A Delsarte–Yudin test of an eigenspace embedding of the Tutte–Coxeter graph as a ground state of 1/r³ on S⁸

N = 30 classical particles lie on the unit sphere in ℝ⁹, and r is the chord between two. The energy E sums 1/r³ over all 435 pairs, and E₀ is its minimum. The candidate is the vertices of the Tutte–Coxeter graph, which is distance-regular with intersection array {3, 2, 2, 2; 1, 1, 1, 3}, projected on the eigenspace −2 of its adjacency matrix and normalized.

Bounds are rounded outwards (lower ones down, upper ones up). Unlike other decimals, differences from a bound (also as percentages) use its printed value.

A vertex has 3, 6, 12, 8 others at graph distances 1, 2, 3, 4. The eigenvalue equation for the inner products t_i at distance i reads 3t₁ = −2, 1 + 2t₂ = −2t₁, t₁ + 2t₃ = −2t₂, t₂ + 2t₄ = −2t₃, so they are −2/3, 1/6, 1/6, −1/4. Their squares sum to 10/3 over all vertices, which confirms the dimension 30/(10/3) = 9.

With t = x·y = 1 − r²/2, a pair has f(t) = 1/(2 − 2t)^(3/2). The zonal polynomials of S⁸ are P₁ = t, P₂ = (9t² − 1)/8, P₃ = (11t³ − 3t)/8, P₄ = (143t⁴ − 66t² + 3)/80, P₅ = (39t⁵ − 26t³ + 3t)/16, … Decimals are calculated from unrounded values, and then rounded.
t | partners n | f | P₂ | P₃ | P₄ | P₅
−2/3 | 3 | 0.164317 | 3/8 | −17/108 | 31/1296 | 23/648
−1/4 | 8 | 0.252982 | −7/128 | 37/512 | −29/4096 | −391/16384
1/6 | 18 | 0.464758 | −3/32 | −97/1728 | 331/20736 | 997/41472
So E/N = ½ Σ n f = 5.44123. The candidate's structure factors S_k = 1 + Σ n P_k are S₁ = 0, S₂ = 0, S₃ = 55/576, S₄ = 18005/13824, S₅ = 74555/55296, so it's a 2-design. Any configuration's S_k are sums of squares, and for h = Σ c_k P_k,
2E/N = 30c₀ − h(1) + Σ n (f − h) + Σ_(k≥1) c_k S_k.
A bound needs h ≤ f and c₁, c₂, … ≥ 0.

Interpolating f at its own −2/3, −2/3, −1/4, −1/4, 1/6, 1/6 gives Newton coefficients 0.164317, 0.147885, 0.155789, 0.149009, 0.214833, 0.295175, and h = 0.449867 + 0.779208 P₁ + 0.891126 P₂ + 0.724277 P₃ + 0.395408 P₄ + 0.121097 P₅. It proves E₀/N ≥ 5.0675, and misses the candidate by (c₃S₃ + c₄S₄ + c₅S₅)/2 ≈ 0.374.

In an ideal 3-design, the 29 partners would have Σt = −1, Σt² = 7/3, Σt³ = −1. Gauss quadrature puts them at the roots of 15t² + 6t − 1, that is at −0.5266, 0.1266, with weights 7.15, 21.85. Let h touch f nearby. The divided differences of f at −1/2, −1/2, 1/7, 1/7 are
order 0: 0.19245, 0.19245, 0.445528, 0.445528
order 1: 0.19245, 0.393677, 0.779674
order 2: 0.31302, 0.60044
order 3: 0.447099
Newton's products expand as
t + 1/2 = 1/2 + P₁
(t + 1/2)² = 13/36 + P₁ + (8/9) P₂
(t + 1/2)²(t − 1/7) = 5/84 + (117/308) P₁ + (16/21) P₂ + (8/11) P₃
So h = 0.428323 + 0.675309 P₁ + 0.618886 P₂ + 0.325163 P₃. The slack f − h = (t + 1/2)²(t − 1/7)² f⁽⁴⁾(ξ)/24 is nonnegative, like every derivative of f. Hence E₀/N ≥ (30c₀ − h(1))/2 ≈ (30 × 0.428323 − 2.04768)/2, and
5.4010 ≤ E₀/N ≤ 5.4413.

These bounds differ by 0.0403, which is 2.5% of the 1.59 saved over random positions. Of the slack, 19.8% comes from t = −2/3, 38.1% from t = −1/4, 3.5% from t = 1/6 and 38.6% from S₃. The candidate is not a ground state: numerical descent reaches a verified E/N ≤ 5.4303, which is below the candidate's E/N by 0.0109, or 27% of the gap. So 5.4010 ≤ E₀/N ≤ 5.4303.

Lower degrees give 4.87 (degree 1, contacts at −0.034) and 5.22 (degree 2, contacts at −1, 0.048).